The ground-state spin of spins 3/2 on a pair of butterflies linked at the wing tips

All 8 sites have spin s = 3/2. H = Σ J Sᵢ·Sⱼ over 12 bonds:
J = 2 on 1–3, 1–4, 2–3, 2–4, 5–7, 5–8, 6–7, 6–8
J = 1 on 1–2, 3–7, 4–8, 5–6
Without diagonalizing, which total spin from 0 to 12 has the least energy E(S)? M is the total Sᶻ.

Bounds are rounded outwards (lower ones down, upper ones up). Differences and the percentage come from the printed bounds.

Lieb–Mattis fails on the loop 1–2–3–1, with its 3 antiferromagnetic bonds. A best collinear state turns 3, 4, 5, 6 down and frustrates 1–2, 5–6, for an energy −45 + 2×4.5 = −36 and |M| = 0.

S(A) sums the spins on the sites A, and a ⊗ b → c gives the sizes of two spins and of their sum. In a coupled state Sᵢ acts as gᵢS(A) (projection theorem), with g = 1 at first. Joining A to B adds the energy K times the product S(A)·S(B), where K = Σ J gᵢgⱼ over the bonds between them:
  Align S(1,2) to 3: g = 1/2, inner bonds 1×2.25 = 2.25.
  Align S(3,4) to 3: g = 1/2.
  Align S(5,6) to 3: g = 1/2, inner bonds 1×2.25 = 2.25.
  Align S(7,8) to 3: g = 1/2.
  S(1,2) with S(3,4), 3 ⊗ 3 → 0: product (0 − 12 − 12)/2 = −12, K = 4×2×(1/2)×(1/2) = 2, energy −24.
  S(5,6) with S(7,8), 3 ⊗ 3 → 0: product (0 − 12 − 12)/2 = −12, K = 4×2×(1/2)×(1/2) = 2, energy −24.
So min E ≤ 2×2.25 − 2×24 = −43.5, with S = 0. A matrix-product state certifies E(0) ≤ −45.85. Any sector with a lower bound above that is out.

Split H − (17/4)M into solvable pieces, whose minima add up to a lower bound. M′ is a piece's own M:
  (3/4) S₃·S₇ − (3/4)M′ is least at 3/2 ⊗ 3/2 → 0: (3/4)×(−15/4) − (3/4)×0 = −45/16; likewise S₄·S₈
  (1/8) S₃·S(1,2,7) is least at 3/2 ⊗ 9/2 → 3: (1/8)×(−33/4) = −33/32; likewise S₄·S(1,2,8), S₇·S(3,5,6) and S₈·S(4,5,6)
  (1/4) S(1,2,3)² − (3/4)M′ is least at spin 1/2: (1/4)×(3/4) − (3/4)×(1/2) = −3/16; likewise S(1,2,4)², S(5,6,7)² and S(5,6,8)²
  (11/8) S(1,2)·S(3,4) − (11/4)M′ is least at 3 ⊗ 3 → 1: (11/8)×(−11) − (11/4)×1 = −143/8; likewise S(5,6)·S(7,8)
Bonds in several pieces get their full J: 2×1/2 = 1 on 1–2; 11/8 + 1/2 + 1/8 = 2 on 1–3; 3/4 + 2×1/8 = 1 on 3–7 (and bonds equivalent by symmetry). The pieces' fields total 11/4 + 2×3/4 = 17/4 on every site. Subtract the squares' s(s+1) terms, 45/4. The sum is −2×45/16 − 4×33/32 − 4×3/16 − 2×143/8 − 45/4 = −115/2, so at M = S, E(S) ≥ −115/2 + (17/4)S. That reaches −45.85 at S ≈ 2.74, and excludes S ≥ 3.

A moment bound minimizes ⟨H⟩ requiring only ⟨O†O⟩ ≥ 0 for spin polynomials O of a given degree (at degree 3, scalars and vectors on connected sites), and that S² acts as S(S+1) in the moments used. Optimality adds two facts about a sector's lowest state: ⟨[H, Sᵢ·Sⱼ×Sₖ]⟩ = 0, and ⟨[O, [H, O]]⟩ ≥ 0 for O = Σ c Sᵢ·Sⱼ. Certified bounds on E(S) (costs are for S = 0), with a dash where one wasn't run:
S | multiplets | degree 1 (7 moments, <0.1 s) ≥ | degree 2 (67, <0.1 s) ≥ | + optimality (67, <0.1 s) ≥ | + degree 3 (227, 0.2 s) ≥ | trial ≤
0 | 364 | −60.001 | −45.996 | −45.968 | −45.862 | −45.850
1 | 1000 | −58.993 | −44.959 | −44.941 | −44.763 | −44.718
2 | 1400 | −56.936 | −42.745 | – | – | –
The spins not listed are already excluded.

Degree 1 removes none; degree 2 removes S = 1 and 2. E(0) is enclosed to 0.012 (0.026% of 45.85). So the ground state has S = 0, as the collinear state suggests. The lowest level of another spin lies between −44.763 + 45.85 = 1.087 and −44.718 + 45.862 = 1.144 higher.

Uncertified, symmetrized ⟨Sᵢ·Sⱼ⟩ at S = 0 in the last relaxation (trial state in brackets), for one bond of each symmetry class: 2.25 (2.25) on 1–2, −2.91 (−2.91) on 1–3, −1.91 (−1.91) on 3–7.